Free energy of the spin-½ Heisenberg antiferromagnet on the medial martini lattice at T = 4

The infinite medial martini lattice has sites A to F in each cell (x,y). The bonds are A–B, A–C, A–E(1,−1), A–F(0,−1), B–C, B–D, B–E, C–D, C–F, D–E, D–F, E–F(−1,0) and their translates, where a bare letter means cell 0. Each site has Pauli matrices σ = (X, Y, Z), and H is the sum of σᵢ·σⱼ over bonds. Bound f = −T ln tr e^(−H/T) per site.

Bounds are rounded outwards (lower ones down, upper ones up). Gaps and their scale Δ come from the printed numbers, and Δ is rounded up.

Cover the lattice with copies of a tile of N sites. The product of their Gibbs states gives Nf ≤ −T ln tr e^(−H_tile/T) + ⟨cut bonds⟩ (Gibbs–Bogoliubov). For a lower bound, put bonds related by H's symmetries in one class, and divide each coupling in the tile by the share of its class that the tiles keep. H is then the mean of that tiling's symmetric images, and as f is concave in H, Nf is at least the scaled tile's free energy.

The tile 1 = A, 2 = B, 3 = C, 4 = D, 5 = E, 6 = F has these levels.
total spin 0: −9 (×2), −5 (×2), 1
total spin 1: the characteristic polynomial has the factor E³ + 9E² + 3E − 53, and the levels are −7.723 (×2), −7, −3.335 (×2), −1 (×2), 2.058 (×2)
total spin 2: 2 − √13 (×2), 1, 2 + √13 (×2)
total spin 3: 9
With them unrounded, the trace is 2e^(9/4) + 6e^(1.93) + 3e^(7/4) + 2e^(5/4) + 6e^(0.83) + … ≈ 132.5, and the cut bonds average zero, so f ≤ −3.2577. It lacks a class of bond, and so gives no lower bound.

These are the bounds from the most compact tiles found, with times that leave out that search.
N | bonds kept | f ≥ | f ≤ | time
6 | 9 of 12 | – | −3.2577 | 0.01 s
12 | 19 of 24 | −3.5847 | −3.2862 | 2 s

Now order the sites by y, then x, then letter. Give each a shield, a few earlier sites, and let h be its bonds to earlier sites. By strong subadditivity, f is at least the mean over sites of ⟨h⟩ − T[S(site and shield) − S(shield)]. Each term alone is at least −T ln λmax(R), where R is e^(−h/T) traced over the site.
A has the earlier neighbours E(1,−1), F(0,−1), and R has eigenvalues 2.000, 2.621 (×3). Its shield then grows by F(−1,0), E(2,−1), F(1,−1).
B has the earlier neighbour A, and R = 2.227. Its shield then grows by F(−1,0), E(2,−1), F(1,−1), E(−1,0).
C has the earlier neighbours B, A, and R has eigenvalues 2.000, 2.621 (×3). Its shield then grows by F(−1,0), E(2,−1), F(1,−1).
D has the earlier neighbours C, B, and R has eigenvalues 2.000, 2.621 (×3). Its shield then grows by F(−1,0), E(2,−1), F(1,−1).
E has the earlier neighbours D, B, F(−1,0), and R has eigenvalues 2.227 (×4), 3.208 (×4). Its shield then grows by E(−1,0), F(−2,0).
F has the earlier neighbours D, C, and R has eigenvalues 2.000, 2.621 (×3). Its shield then grows by E(2,−1), F(1,−1), E(3,−1).
So −(2/3) ln(2.621 × 2.227 × 2.621 × 2.621 × 3.208 × 2.621) gives f ≥ −3.89. The Markov entropy decomposition instead minimizes that mean over density matrices that agree wherever their images under H's symmetries overlap, with shields grown to k sites. Its gap to the best tiling's f ≤ −3.2862 is given relative to Δ = 0.670, the most that the best lower bound lets f lie below −T ln 2.
k | unknown averages | f ≥ | gap/Δ | time
1 | 9 | −3.4692 | 27% | 0.2 s
2 | 10 | −3.4643 | 27% | 0.2 s
3 | 36 | −3.4425 | 23% | 0.2 s
4 | 128 | −3.4425 | 23% | 0.6 s
5 | 513 | −3.4425 | 23% | 4 s

These are some uncertified averages in the density matrices that attain those bounds, with a dash where none of them holds the sites.
average | k = 1 | k = 2 | k = 5
⟨XX⟩ on A, B | −0.225 | −0.225 | −0.222
⟨XX⟩ on A, E(1,−1) | −0.227 | −0.224 | −0.209
⟨XX⟩ on B, C | −0.164 | −0.165 | −0.167
⟨ZZ⟩ on B, F(−1,0) | 0.202 | 0.047 | 0.035
⟨ZZ⟩ on A, F(−1,0) | – | −0.148 | −0.003
⟨ZZ⟩ on D, F(−1,0) | 0.202 | 0.295 | 0.037

For comparison, the high-temperature series −T ln 2 − 3T⁻¹ + (1/2)T⁻² + (15/2)T⁻³ is no bound. It is set beside the bounds on f here.
T | k = 4 ≥ | tiles ≤ | series
16 | −11.276 | −11.236 | −11.274
8 | −5.906 | −5.827 | −5.898
4 | −3.443 | −3.286 | −3.374
2 | −2.496 | −2.209 | −1.824
1 | −2.205 | −1.810 | 4.307